Ising chain of five spins with a uniform cavity mode

With Pauli matrices X, Y, Z, and no cut-off on the quanta, whose energy is the unit,
H = h + a†a + gV(a + a†), g = 0.4,
h = 0.5(Z₁ + Z₂ + Z₃ + Z₄ + Z₅) − 0.25(Z₁Z₂ + Z₂Z₃ + Z₃Z₄ + Z₄Z₅),
V = X₁ + X₂ + X₃ + X₄ + X₅.
Enclose the lowest energy E.

Bounds, which may include a small safety margin, are rounded outwards (lower ones down, upper ones up). Gaps come from the printed numbers.

h has the lowest level −3.500. With |A|² = A†A, dropping |a + gV|² leaves h − 0.16V² ≥ −4.991, where
V² = 5 + 2(X₁X₂ + X₁X₃ + X₁X₄ + X₁X₅ + X₂X₃ + X₂X₄ + X₂X₅ + X₃X₄ + X₃X₅ + X₄X₅).
The bound ignores the commutators
C = [h, V] = i(Y₁ + Y₂ + Y₃ + Y₄ + Y₅) − 0.5i(Y₁Z₂ + Z₁Y₂ + Y₂Z₃ + Z₂Y₃ + Y₃Z₄ + Z₃Y₄ + Y₄Z₅ + Z₄Y₅),
D = [V, C] = −2(Z₁ + Z₂ + Z₃ + Z₄ + Z₅) − 2(Y₁Y₂ − Z₁Z₂ + Y₂Y₃ − Z₂Z₃ + Y₃Y₄ − Z₃Z₄ + Y₄Y₅ − Z₄Z₅),
C†C = 7 − Z₁ − Z₅ − 2(Z₂ + Z₃ + Z₄) + 0.5(X₁X₂ + Z₁Z₃ + X₂X₃ + Z₂Z₄ + X₃X₄ + Z₃Z₅ + X₄X₅) + 2(Y₁Y₂ + Y₁Y₄ + Y₁Y₅ + Y₂Y₃ + Y₂Y₅ + Y₃Y₄ + Y₄Y₅) + 2.5(Y₁Y₃ + Y₂Y₄ + Y₃Y₅) − Y₁Y₂Z₃ − Z₁Y₂Y₃ − Y₁Z₂Y₄ − Z₁Y₂Y₄ − Y₁Z₂Y₅ − Z₁Y₂Y₅ − Y₁Y₃Z₄ − Y₁Z₃Y₄ − Y₁Y₄Z₅ − Y₁Z₄Y₅ − Y₂Y₃Z₄ − Z₂Y₃Y₄ − Y₂Z₃Y₅ − Z₂Y₃Y₅ − Y₂Y₄Z₅ − Y₂Z₄Y₅ − Y₃Y₄Z₅ − Z₃Y₄Y₅ − 2(Y₁Z₂Y₃ + Y₂Z₃Y₄ + Y₃Z₄Y₅) + 0.5(Y₁Z₂Y₃Z₄ + Y₁Z₂Z₃Y₄ + Z₁Y₂Y₃Z₄ + Z₁Y₂Z₃Y₄ + Y₁Z₂Y₄Z₅ + Y₁Z₂Z₄Y₅ + Z₁Y₂Y₄Z₅ + Z₁Y₂Z₄Y₅ + Y₂Z₃Y₄Z₅ + Y₂Z₃Z₄Y₅ + Z₂Y₃Y₄Z₅ + Z₂Y₃Z₄Y₅).

Eigenstates have ⟨[H, Va]⟩ = ⟨(C − V)a − gV²⟩ = 0. Adding cg times this and its adjoint turns the square into |a + g(1 − c)V − gcC|², and leaves h − g²[(1 + c²)V² − c(1 − c)D + c²C†C]. Its lowest level, a lower bound on E for any c, is at least −4.897 at c = 0.05, −4.836 at 0.1, −4.809 at 0.15, −4.817 at 0.2 and −4.860 at 0.25 (near the best of eleven values tried, 10 ms in all). For c = 0.15 the operator is
h − 0.1636V² + 0.0204D − 0.0036C†C.

The adiabatic bound works with the coordinate q = (a + a†)/2 instead. The zero-point energy of an oscillator of frequency κ gives a†a ≥ (1 − κ²)q² − (1 − κ)/2, and what is left can be minimized at each q. The lowest level of h + 0.8qV is concave in q, so it lies above its chords, and its slope is at most 4 in size. At q = 0, ±0.4, …, ±2.4 it is at least −3.501, −3.785, −4.58, −5.729, −7.076, −8.524, −10.026. With κ = 0.1 the worst piece is −1.284 − 3.62q + 0.99q² − 0.45, at q ≈ 1.828, so E ≥ −5.044. A finer and wider grid gives −5.035 at κ = 0.1, and a coherent state at q = 1.8 gives E ≤ −4.550.

Ritz gives −3.799 with 1 quantum, −3.988 with 2, −4.311 with 4, −4.583 with 8 and −4.6086432 with 16. From below, E ≥ x if every 32×32 pivot Fₙ = h + n − x − (n + 1)g²VFₙ₊₁⁻¹V is positive, where a completed square shows Fₙ ≥ n/2 for large n. With that and Ritz at 29 quanta, E is in [−4.6086456, −4.6086455] (80 ms). Relative to the shift from h's level (≈ 1.11) the gaps are 34% (square), 18% (commutator) and 38% (adiabatic).

uncertified means | h | V² | D | C†C
lowest level at c = 0 | −2.39 | 16.28 | 13.83 | 4.44
at c = 0.15 | −1.99 | 18.54 | 11.46 | 4.18
Ritz state, with ⟨a†a⟩ ≈ 3.0 | −1.44 | 20.43 | 7.48 | 11.77

As g varies, with the lower bounds on the left:
g | square | commutator (c) | adiabatic (κ) | E | coherent state
0.1 | −3.552 | −3.531 (0.25) | −3.531 (0.94) | [−3.519, −3.518] | −3.499
0.2 | −3.725 | −3.637 (0.25) | −3.631 (0.75) | [−3.584, −3.583] | −3.499
0.3 | −4.106 | −3.909 (0.25) | −3.899 (0.3) | [−3.757, −3.756] | −3.501
0.4 | −4.991 | −4.809 (0.15) | −5.035 (0.1) | [−4.609, −4.608] | −4.550
0.6 | −9.312 | −9.275 (0.05) | −9.710 (0.05) | [−9.220, −9.219] | −9.210
0.8 | −16.156 | −16.143 (0.02) | −16.614 (0) | [−16.116, −16.115] | −16.113